Free energy of a mixed-spin Heisenberg cluster on a wheel of 10 spokes

Quantum spins a of size 1 and b, c, d, e, f, g, h, i, j, k of size 1/2 have H = ΣJ S·S′ = a·b + a·c + a·d + a·e + a·f + a·g + a·h + a·i + a·j + a·k − 2 (b·c + b·k + c·d + d·e + e·f + f·g + g·h + h·i + i·j + j·k). With ħ and Boltzmann's constant 1, bound F = −T ln Z at T = 2.

Bounds are rounded outwards (lower ones down, upper ones up), and the gaps between them come from the printed numbers.

There are 3 × 2¹⁰ = 3072 states. With X = S(S + 1) = 2 and 3/4, the means mₙ of Hⁿ over them are m₁ = 0, m₂ = ΣJ²XX′/3 = (10×(3/4)×2 + 10×4×(3/4)²)/3 = 25/2 and, with ten triangles, m₃ = (2/3)ΣΠ(JX) − ΣJ³XX′/6 = (2/3)(−10×9/4) − (−30)/6 = −10. Exact integer traces give the next ones as 445, −1025, 49905/2, −204995/2.

Adding angular momenta, a·(b + c + d + e + f + g + h + i + j + k) ≥ −6, −2 c·(b + d) ≥ −1, −2 k·(b + j) ≥ −1, −2 e·(d + f) ≥ −1, −2 g·(f + h) ≥ −1 and −2 i·(h + j) ≥ −1, so H ≥ −11. Likewise a·(b + c + d + e + f + g + h + i + j + k) ≤ 5, −2 c·(b + d) ≤ 2, −2 k·(b + j) ≤ 2, −2 e·(d + f) ≤ 2, −2 g·(f + h) ≤ 2 and −2 i·(h + j) ≤ 2, so H ≤ 15.

Z/3072 is the mean over the spectrum of φ(x) = exp(−(1/2)x), whose derivatives alternate in sign. A Gauss, Radau or Lobatto rule replaces the spectrum by a few weighted nodes with the same first K moments. It fixes none, one or both of those two ends as nodes, and the others are the roots of an orthogonal polynomial. By Hermite's remainder it overestimates Z if it has a node at −11, and otherwise underestimates it.
K = 2: Radau gives (25/267) φ(−11) + (242/267) φ(25/22) ≈ 22.91 + 0.51, so F ≥ −22.368.
   Radau gives (18/19) φ(−5/6) + (1/19) φ(15) ≈ 1.437 + 3×10⁻⁵, so F ≤ −16.785.
K = 3: Lobatto gives (449/7228) φ(−11) + 0.9164 φ(24/61) + 0.02152 φ(15) ≈ 15.20 + 0.75 + 1×10⁻⁵, so F ≥ −21.600.
   Gauss, from the roots of 10x² + 8x − 125, gives 0.4438 φ((−4 − √1266)/10) + 0.5562 φ((−4 + √1266)/10) ≈ 3.211 + 0.115, so F ≤ −18.463.
K = 4: Radau, from the roots of 997x² − 1673x − 9655, gives 0.02170 φ(−11) + 0.5795 φ(−2.384) + 0.3988 φ(4.062) ≈ 5.310 + 1.909 + 0.052, so F ≥ −20.028.
   Radau, from the roots of 449x² + 1033x − 5051, gives 0.3467425 φ(−4.69614) + 0.6482202 φ(2.39547) + 0.005037275 φ(15) ≈ 3.629 + 0.196 + 3×10⁻⁶, so F ≤ −18.743.
K = 5: Lobatto, from the roots of 37915x² − 13038x − 387073, gives 0.016336 φ(−11) + 0.4938 φ(−3.028) + 0.48785 φ(3.372) + 0.0020004 φ(15) ≈ 3.997 + 2.244 + 0.090 + 1×10⁻⁶, so F ≥ −19.752.
   Gauss, from the roots of 1123x³ + 2176x² − 38238x − 15970, gives 0.13889 φ(−6.7018) + 0.6312 φ(−0.4101) + 0.2299 φ(5.174) ≈ 3.962 + 0.775 + 0.017, so F ≤ −19.178.
K = 6: Radau, from the roots of x³ − 1.90018x² − 27.6098x + 22.9451, gives 0.008756 φ(−11) + 0.2571 φ(−4.818) + 0.58859 φ(0.80533) + 0.1456 φ(5.913) ≈ 2.143 + 2.860 + 0.393 + 0.008, so F ≥ −19.435.
   Radau, from the roots of x³ + 3.87385x² − 29.5954x − 36.0018, gives 0.10261 φ(−7.2653) + 0.5886 φ(−1.103) + 0.3081 φ(4.494) + 0.0006428 φ(15) ≈ 3.880 + 1.022 + 0.033 + 4×10⁻⁷, so F ≤ −19.252.

Twenty traces took 13 s. Gaps are relative to −T ln 3072 − F, which is 3.30 at the last row's midpoint, and some odd K are skipped.
K | F ≥ | F ≤ | gap
6 | −19.435 | −19.252 | 5.5%
7 | −19.396 | −19.335 | 1.8%
8 | −19.364 | −19.346 | 0.55%
9 | −19.3604 | −19.3562 | 0.13%
10 | −19.3583 | −19.3572 | 0.033%
12 | −19.357961 | −19.357918 | 0.0013%
14 | −19.3579500 | −19.3579487 | 3.9×10⁻⁵%
For the lower bound at K = 6, the bond-by-bond floor −15 gives −19.652.

The susceptibility has χT = tr M²e^(−H/T)/Z, with M = ΣSᶻ. The same rules bound that trace, on the spectrum weighted by M², and it is divided by the opposite bound on Z. The mean of M² over all states is ΣX/3 = 19/6, that of M²H is (2/9)ΣJXX′ = 5/6, and higher powers of H give 155/4, −235/6, 2945/2, −31445/6. With K = 12:
T | F ≥ | F ≤ | χT ≥ | χT ≤
8 | −65.046 | −65.045 | 3.069 | 3.070
4 | −33.764 | −33.763 | 3.047 | 3.048
2 | −19.358 | −19.357 | 3.454 | 3.455
1 | −13.87 | −13.85 | 5.00 | 5.10
1/2 | −12.19 | −12.04 | 5.25 | 8.19